The magnetization curve of the spin-(1, ½) Heisenberg two-leg ladder with single-ion anisotropy and biquadratic exchange

Each cell n ∈ ℤ has spins aₙ and bₙ of lengths 1 and ½ (ħ = 1), and

H = H₀ − h Sᶻ_total, with H₀ = Σₙ [aₙ·aₙ₊₁ + bₙ·bₙ₊₁ − aₙ·bₙ + 0.25 (aᶻₙ)² + 0.2 (aₙ·aₙ₊₁)²].

Bound M, the ground state's Sᶻ per cell, for h ≥ 0.

Bounds on energies, M and h are rounded outwards (lower ones down, upper ones up). Widths come from the printed bounds.

Let e(h) be the ground-state energy per cell. At h = 2.4, the translates of

K = a₁·a₂ + b₁·b₂ − 0.5 a₁·b₁ − 0.5 a₂·b₂ + 0.125 (aᶻ₁)² + 0.125 (aᶻ₂)² + 0.2 (a₁·a₂)² − 1.2 aᶻ₁ − 1.2 aᶻ₂ − 1.2 bᶻ₁ − 1.2 bᶻ₂

add up to H. The lowest sectors of K begin at −2.023 for total Sᶻ = 0 (10 states), −2.869 for 1 (8), −3.161 for 2 (4) and −2.4 for 3 (1). So e(2.4) ≥ −3.161.

Below, L ≤ e comes in the same way from clusters of up to nine spins, with optimized weights. These are separate certificates, which are not printed, and L(2.4) = −2.854 improves on the bound from K. A matrix-product state with ⟨H₀⟩ ≤ ε and magnetization m (both rounded safely) gives e ≤ U = ε − hm, rounded up. Reversing all spins shows that M ≥ 0 for h > 0. A ground state at h is a trial state at h′, so (h′ − h)M ≤ U(h) − L(h′), and the best h′ on each side gives the last column. A cluster certificate proves M = 1.5 for h > 3.922.

h | ε | m | U | L | proved M
0 | −1.5615 | 0 | −1.5615 | −1.613 | within ±0.20
0.4 | −1.5314 | 0.1425 | −1.5884 | −1.639 | 0 to 0.35
0.8 | −1.4209 | 0.3252 | −1.681 | −1.728 | 0.10 to 0.54
1.2 | −1.2252 | 0.5209 | −1.8502 | −1.894 | 0.30 to 0.73
1.6 | −0.9532 | 0.7152 | −2.0975 | −2.139 | 0.50 to 0.92
2 | −0.6207 | 0.9003 | −2.4213 | −2.464 | 0.70 to 1.09
2.4 | −0.2963 | 1.0485 | −2.8127 | −2.854 | 0.87 to 1.18
2.8 | −0.0397 | 1.1477 | −3.2532 | −3.289 | 0.99 to 1.25
3.2 | 0.2048 | 1.2292 | −3.7286 | −3.753 | 1.09 to 1.34
3.6 | 0.5205 | 1.3218 | −4.2379 | −4.265 | 1.21 to 1.41
4 | 1.2 | 1.5 | −4.8 | −4.8 | 1.5

The trial magnetization rises at every step of this grid until it saturates.

At h = 2, the rows 1.6 and 2.4 give (−2.139 + 2.4213)/0.4 ≤ M ≤ (−2.4213 + 2.854)/0.4. That interval depends on the cluster (a run of sites in the order a₁, b₁, a₂, …) as follows.

best of up to three clusters of each length, by the sum of both L | L(1.6) | L(2.4) | M(2) | width, as a part of saturation | time
a₁…b₂ | −2.47 | −3.161 | 0 to 1.5 | 100% | 0.06 s
a₁…a₃ | −2.24 | −2.919 | 0.45 to 1.25 | 53% | 0.1 s
a₁…b₃ | −2.202 | −2.909 | 0.54 to 1.22 | 45% | 0.1 s
a₁…a₄ | −2.176 | −2.873 | 0.61 to 1.13 | 35% | 0.6 s
a₁…b₄ | −2.161 | −2.872 | 0.65 to 1.13 | 32% | 1 s
first table (up to 9 spins) | −2.139 | −2.854 | 0.70 to 1.09 | 26% | 6 s

The rounded table can't prove an exactly flat plateau, but it limits how wide one can be. A state of magnetization M has ⟨H₀⟩ ≥ L + hM for every row of the first table. To be a ground state it must lie at or below every trial energy, which is possible only between the fields listed here for chosen values of M.

M | ⟨H₀⟩ ≥ | lowest h | highest h
0 | −1.613 | 0 | (−1.5314 + 1.613)/0.1425 ≤ 0.58
1/2 | −1.294 | (−1.294 + 1.4209)/(0.5 − 0.3252) ≥ 0.72 | (−0.9532 + 1.294)/(0.7152 − 0.5) ≤ 1.59
1 | −0.454 | (−0.454 + 0.9532)/(1 − 0.7152) ≥ 1.75 | (−0.0397 + 0.454)/(1.1477 − 1) ≤ 2.81